Quantum energy of scalar vibrations on the sodalite net at T = 1/8

The infinite sodalite net has sites A to F in each cell (r₁,r₂,r₃). The bonds are A–B, A–C, A–D(1,0,0), A–E(0,0,−1), B–C(0,1,0), B–D, B–F(0,0,−1), C–E, C–F(1,0,0), D–E(0,1,0), D–F, E–F and their translates, where a bare letter means cell 0. Each site has one displacement u, with mass 1 and a pinning energy (1/2)u². Bonds have energy ½κ(u − u′)², with κ = 1 on every bond. With ħ and Boltzmann's constant 1, bound W, the excess of the quantum over the classical mean energy per mode.

Bounds are rounded outwards (lower ones down, upper ones up), and the gaps between them come from the printed numbers.

W is the mean of g = T(y coth y − 1), y = 4√x, over the eigenvalues x = ω² of D, the matrix of force constants. As a sum of 2Tx/(x + ν²) over Matsubara frequencies ν, g(x) has derivatives of alternating sign. The largest absolute row sum of D is 9, so x ≤ 9, and pinning gives x ≥ 1.

Summing the squares in a row of Dᵏ gives the diagonal of D²ᵏ.
D²: 5² + 4×1² = 29; D⁴: 29² + 4×10² + 2×2² + 8×1² = 1257; D⁶: 185² + 4×83² + 2×30² + 8×15² + 12×2² + 8×1² = 65437.

For k = 0, 1, …, the moments mₖ = ⟨xᵏ⟩ begin 1, 5, 29, 185, 1257, 8925, 65437, 491545. The means of (9 − x)xᵏ begin 4, 16, 76, 408, 2388, 14888. Those of (x − 1)xᵏ begin 4, 24, 156, 1072, 7668, 56512, and with both factors 12, 60, 332, 1980.

A Gauss, Radau or Lobatto rule replaces the spectrum by a few weighted nodes with the same moments up to order K, fixing none, one or both ends of x's range as nodes. The others are the roots of a polynomial that is orthogonal under the weight which vanishes at those ends. The rule integrates a Hermite interpolant of g, whose remainder has one sign, so rules with a node at 1 give lower bounds and the others upper bounds.
K = 1: Lobatto gives (1/2) g(1) + (1/2) g(9) ≈ 0.1877 + 0.6875, so W ≥ 0.875.
   Gauss gives g(5), so W ≤ 0.994.
K = 2: Radau gives (1/5) g(1) + (4/5) g(6) ≈ 0.0751 + 0.8798, so W ≥ 0.954.
   Radau gives (4/5) g(4) + (1/5) g(9) ≈ 0.7000002 + 0.2750000, so W ≤ 0.976.
K = 3: Lobatto gives (1/8) g(1) + (3/4) g(5) + (1/8) g(9) ≈ 0.04692 + 0.74478 + 0.17188, so W ≥ 0.9635.
   Gauss, from the roots of x² − 10x + 21, gives (1/2) g(3) + (1/2) g(7) ≈ 0.37051 + 0.59894, so W ≤ 0.9695.
K = 4: Radau, from the roots of 3x² − 34x + 87, gives (1/14) g(1) + 0.558777 g((17 − 2√7)/3) + 0.3697946 g((17 + 2√7)/3) ≈ 0.026810 + 0.482101 + 0.457786, so W ≥ 0.9666.
   Radau, from the roots of 3x² − 26x + 47, gives 0.3697946 g((13 − 2√7)/3) + 0.558777 g((13 + 2√7)/3) + (1/14) g(9) ≈ 0.250161 + 0.620031 + 0.098214, so W ≤ 0.9685.
K = 5: Lobatto, from the roots of 3x² − 30x + 67, gives (1/20) g(1) + 0.4500 g((15 − 2√6)/3) + 0.4500 g((15 + 2√6)/3) + (1/20) g(9) ≈ 0.018767 + 0.356612 + 0.523228 + 0.068750, so W ≥ 0.96735.
   Gauss, from the roots of x³ − 15x² + 67x − 85, gives 0.2500 g(5 − 2√2) + (1/2) g(5) + 0.2500 g(5 + 2√2) ≈ 0.15296 + 0.49652 + 0.31849, so W ≤ 0.96797.
K = 6: Radau, from the roots of 16x³ − 261x² + 1310x − 1969, gives (7/226) g(1) + 0.320887 g(2.78241) + 0.4485 g(5.525) + 0.199652 g(8.00484) ≈ 0.011625 + 0.227519 + 0.471044 + 0.257479, so W ≥ 0.96766.
   Radau, from the roots of 16x³ − 219x² + 890x − 1031, gives 0.199652 g(1.99516) + 0.448488 g(4.47475) + 0.320887 g(7.21759) + (7/226) g(9) ≈ 0.11605 + 0.41830 + 0.39093 + 0.04259, so W ≤ 0.96787.

Gaps are relative to the last row's midpoint, W ≈ 0.968, and some odd K are skipped.
K | W ≥ | W ≤ | gap/W
6 | 0.96766 | 0.96787 | 0.022%
7 | 0.967741 | 0.967818 | 0.0080%
8 | 0.967771 | 0.967801 | 0.0031%
10 | 0.9677864 | 0.9677910 | 0.00048%
12 | 0.96778861 | 0.96778937 | 7.9×10⁻⁵%
These rules and 16 exact moments took 0.2 s. The Wigner–Kirkwood series begins 10/3 − 928/45 + 37888/189 − 3432448/1575 ≈ −1996, with growing terms. At K = 8, knowing only x ≤ 18 gives W ≤ 0.967811, and having no ceiling W ≤ 0.967818, which multiply the gap by 1.3 and 1.6. A floor of 0 in place of 1 gives W ≥ 0.967689, which multiplies it by 3.7.

Taking diagonal elements on E alone, with moments 1, 5, 29, 185, 1257, 8925, …, bounds its kinetic energy per coordinate: 0.54639430 ≤ ⟨p²/2m⟩ ≤ 0.54639469, where classically it is 1/16.